Stability against breakup of d p p̄ K⁻

Four point charges move in continuous three-dimensional space, with H = Σ pᵢ²/2mᵢ + Σᵢ<ⱼ qᵢqⱼ/rᵢⱼ and ħ = 1. Particles 1 to 4 are d, p, p̄, K⁻, with charges +1, +1, −1, −1 and masses 17.75, 8.88, 8.88, 4.672 in muon masses, so that energies are in muonic hartree. Only Coulomb forces act, and nothing decays. E is the bottom of the spectrum, at zero total momentum. Labels such as 13 name groups of particles. Is there a bound state, and by how much?

All bounds are rounded outwards (lower ones down, upper ones up), with T and the required −V rounded up. Percentages come from the printed numbers and, except the first trial function's, are rounded down.

By the HVZ theorem the continuum starts at the lowest breakup into two fragments. A trial energy proves binding only against lower bounds on those. A fragment with no attraction counts as 0, and a pair with attraction −g/r and ν = 1/mᵢ + 1/mⱼ has −g²/(2ν). Triples are bounded below by a verified local energy (Barta) or by their pairs. Upper bounds come from Gaussians or from their own breakups. Rounded outwards:
13 (d p̄): g = 1, ν = 1/17.75 + 1/8.88, energy [−2.9595, −2.9594]
14 (d K⁻): g = 1, ν = 1/17.75 + 1/4.672, energy [−1.8493, −1.8492]
23 (p p̄): g = 1, ν = 1/8.88 + 1/8.88, energy −2.22
24 (p K⁻): g = 1, ν = 1/8.88 + 1/4.672, energy [−1.5307, −1.5306]
123 (d p p̄): [−2.9654, −2.9594], not shown to be below its pair 13
124 (d p K⁻): [−1.8709, −1.8584], at least 0.49% below its pair 14
134 (d p̄ K⁻): [−2.9650, −2.9594], not shown to be below its pair 13
234 (p p̄ K⁻): [−2.2237, −2.2200], not shown to be below its pair 23

The breakups are:
fragments | their charges | energy
13 + 24 | 0, 0 | [−4.4902, −4.4900]
14 + 23 | 0, 0 | [−4.0693, −4.0692]
134 + 2 | −1, +1 | [−2.9650, −2.9594]
123 + 4 | +1, −1 | [−2.9654, −2.9594]
234 + 1 | −1, +1 | [−2.2237, −2.2200]
124 + 3 | +1, −1 | [−1.8709, −1.8584]
12 + 34 | +2, −2 | 0
The lowest is 13 + 24.

A first trial function is exp(−Σ aᵢⱼrᵢⱼ²), with a₁₃ = 9.9, a₁₄ = 0.026, a₂₃ = 0.038, a₂₄ = 2.6 and the rest zero. Its kinetic energy is (3/2)Σaν ≈ (3/2)(9.9 × 0.1690 + 0.026 × 0.2704 + 0.038 × 0.2252 + 2.6 × 0.3267) ≈ 3.81. Each ⟨1/r⟩ is √(8/(πΩ)), where Ω is the pair's resistance in a network of conductances aᵢⱼ: Ω₁₂ = 15.72, Ω₁₃ = 0.1009, Ω₁₄ = 15.79, Ω₂₃ = 15.70, Ω₂₄ = 0.3823, Ω₃₄ = 15.78. The potential energy is 0.4025 − 5.024 − 0.4016 − 0.4027 − 2.581 + 0.4017 ≈ −7.61. The total, about −3.80, is 15% short of −4.4902.

Sums of such Gaussians, with every aᵢⱼ locally optimized as a random search adds terms, under a growing cap on their widths, give in ball arithmetic the upper bounds U. Margins are relative, and rounded down.
Gaussians | U | margin below −4.4902 | seconds
1 | −3.79 | −15.6% | 0.07
3 | −4.33 | −3.57% | 0.3
8 | −4.46 | −0.673% | 0.7
20 | −4.4850 | −0.116% | 1.6
60 | −4.5089 | 0.416% | 3.5
200 | −4.5131 | 0.509% | 12
With one Gaussian, this search didn't improve on the function above.

U first passes −4.4902 with 60 Gaussians. The system is bound, by at least 0.0229. A separate splitting of H into triples gives E ≥ −5.031, so the binding energy is at most 0.541.

In the last trial state (⟨1/r⟩ is rounded so as to raise the energy, and ⟨r⟩ is uncertified):
pairs | qᵢqⱼ | ⟨1/r⟩ | ⟨r⟩ | ⟨r⟩ of the pair alone
12 | +1 | 1.4964 | 1.04 | –
13 | −1 | 5.4245 | 0.290 | 0.253
14 | −1 | 1.7280 | 1.05 | 0.406
23 | −1 | 1.8876 | 1.01 | 0.338
24 | −1 | 2.9070 | 0.514 | 0.490
34 | +1 | 1.4247 | 1.09 | –
Its potential energy is thus V ≤ −9.0260, and its kinetic energy is found to be T ≤ 16.363/m₁ + 5.8001/m₂ + 16.429/m₃ + 5.0837/m₄. For other masses the same state, best dilated, gives E ≤ −V²/(4T). That proves binding if it's below each breakup whose fragments don't have opposite charges, since a 1/r tail binds any that do. For example:
change | T | E ≤ | those breakups ≥ | verdict
m₁ × 0.8 | 4.7438 | −4.293 | −4.263 (13 + 24) | bound
m₁ × 1.25 | 4.3289 | −4.704 | −4.702 (13 + 24) | bound
m₂ × 0.8 | 4.6766 | −4.355 | −4.369 (13 + 24) | undecided
m₂ × 1.25 | 4.3827 | −4.647 | −4.604 (13 + 24) | bound
m₃ × 0.8 | 4.9758 | −4.093 | −4.068 (13 + 24) | bound
m₃ × 1.25 | 4.1433 | −4.915 | −4.946 (13 + 24) | undecided
m₄ × 0.8 | 4.7853 | −4.256 | −4.275 (13 + 24) | undecided
m₄ × 1.25 | 4.2957 | −4.741 | −4.721 (13 + 24) | bound
At the original masses it's enough that −V ≥ 9.0035 > √(4 × 4.5133 × 4.4902). The repulsions add up to at most 2.922 and can only raise thresholds, so they could all be 0.77% stronger.

Suppose that only one level of the trial state's symmetry lay below ρ = −4.4902, which isn't proved. With the state's variance of 0.801 and ρ − U ≥ 0.0229, Temple's inequality would give E ≥ −4.51313 − 0.801/0.0229 ≥ −39.5, no better than −5.031. A further calculation, which weights the residual by the inverse kinetic energy (Lehmann and Goerisch), would give −4.5946. Without the hypothesis, this shows only that some level lies between that value and ρ.